First stop band for sound in a laminate of two layers

Longitudinal waves cross an infinite laminate of period 1, obeying −(p u′)′ = λ w u with λ = (2πν)². Its layers have thicknesses d = 0.4 and 0.6, moduli p = 5 and 2, and densities w = 12 and 3. Bound the frequencies ν₁ and ν₂ at the edges of the first gap.

Bounds are rounded outwards (lower ones down, upper ones up). Percentages come from the printed numbers, and those after “at least” are rounded down.

The edges are the two lowest antiperiodic eigenvalues λⱼ = 1/xⱼ, and by Hadamard's theorem the period's transfer matrix has (2 + tr T)/4 = Π(1 − λxⱼ). A layer with r = d/p, m = wd and φ² = λrm multiplies (u, pu′) by [[cos φ, r sin φ/φ], [−λm sin φ/φ, cos φ]]. The running product T is a power series with exact rational coefficients, shown here cut short and rounded:

through layer | r | m | T₁₁ | T₁₂ | T₂₁ | T₂₂
1 | 0.08 | 4.8 | 1 − 0.192λ + 0.006144λ² | 0.08 − 0.00512λ | −4.8λ + 0.3072λ² | 1 − 0.192λ + 0.006144λ²
2 | 0.3 | 1.8 | 1 − 1.902λ + 0.291894λ² | 0.38 − 0.11132λ | −6.6λ + 2.1108λ² | 1 − 0.606λ + 0.09231λ²

The full, unrounded product has
(2 + tr T)/4 ≈ 1 − 0.627 λ + 0.0960510 λ² − 0.00587436 λ³ + 0.000192462 λ⁴ − 3.92353×10⁻⁶ λ⁵ + …

The xⱼ are the Green's operator's eigenvalues, all positive, and Newton's identities give its traces sₙ = Σ xⱼⁿ:
s₁ = Σr Σm/4 = 0.38×6.6/4 = 0.627
s₂ ≈ 0.627 s₁ − 0.0960510 × 2 ≈ 0.201027
s₃ ≈ 0.627 s₂ − 0.0960510 s₁ + 0.00587436 × 3 ≈ 0.0834430
s₄ ≈ 0.627 s₃ − 0.0960510 s₂ + 0.00587436 s₁ − 0.000192462 × 4 ≈ 0.0359233
s₅ ≈ 0.627 s₄ − 0.0960510 s₃ + 0.00587436 s₂ − 0.000192462 s₁ + 3.92353×10⁻⁶ × 5 ≈ 0.0155890

Since x₁ ≤ s₁, ν₁ ≥ 0.200 (Lyapunov, Krein). The ratio sₙ/sₙ₋₁ bounds x₁ from below, being a weighted mean of the xⱼ. Likewise the roots of (s₃ − xs₂)(s₅ − xs₄) = (s₄ − xs₃)² are Ritz values, and bound x₁ and x₂ from below. From these s₂ to s₅, x² − 0.52648x + 0.039833 ≈ 0, so x₁ ≥ 0.43488 and x₂ ≥ 0.0915. Each leaves less of s₅ for the other: x₁⁵ + x₂⁵ ≤ s₅, with x₂ ≤ x₁, gives x₁ ≤ 0.43504 and x₂ ≤ 0.129. The exact traces confirm all four. Without rounding, in terms of ν = 1/(2π√x), and ending at other traces, against a true gap of about 0.2539 (uncertified, from the roots of 2 + tr T):

last trace | ν₁ | ν₂ | share of the gap proved
1 | ≥ 0.200 | ≥ 0.284 | none
2 | [0.237, 0.282] | ≥ 0.284 | 0.788%
3 | [0.2407, 0.2471] | ≥ 0.332 | 33.4%
4 | [0.24121, 0.24197] | [0.383, 0.711] | 55.5%
5 | [0.241299, 0.241344] | [0.444, 0.526] | 79.8%
6 | [0.2413071, 0.2413096] | [0.478, 0.502] | 93.2%
7 | [0.2413076, 0.2413078] | [0.4908, 0.4967] | 98.3%
8 | [0.2413076, 0.2413078] | [0.4941, 0.4956] | 99.6%
9 | [0.2413076, 0.2413077] | [0.49496, 0.49530] | 99.9%

Nine traces take 18 ms and forbid 0.2413077 < ν < 0.49496, a band 69% as wide as its central frequency. By their upper bounds, the two edges supply at least 69% and 16% of s₁, and 98% and 1.3% of s₃. The travel time is Σ√(rm) ≈ 0.620 + 0.735, so Bragg's condition gives ν ≈ 0.369, inside the gap.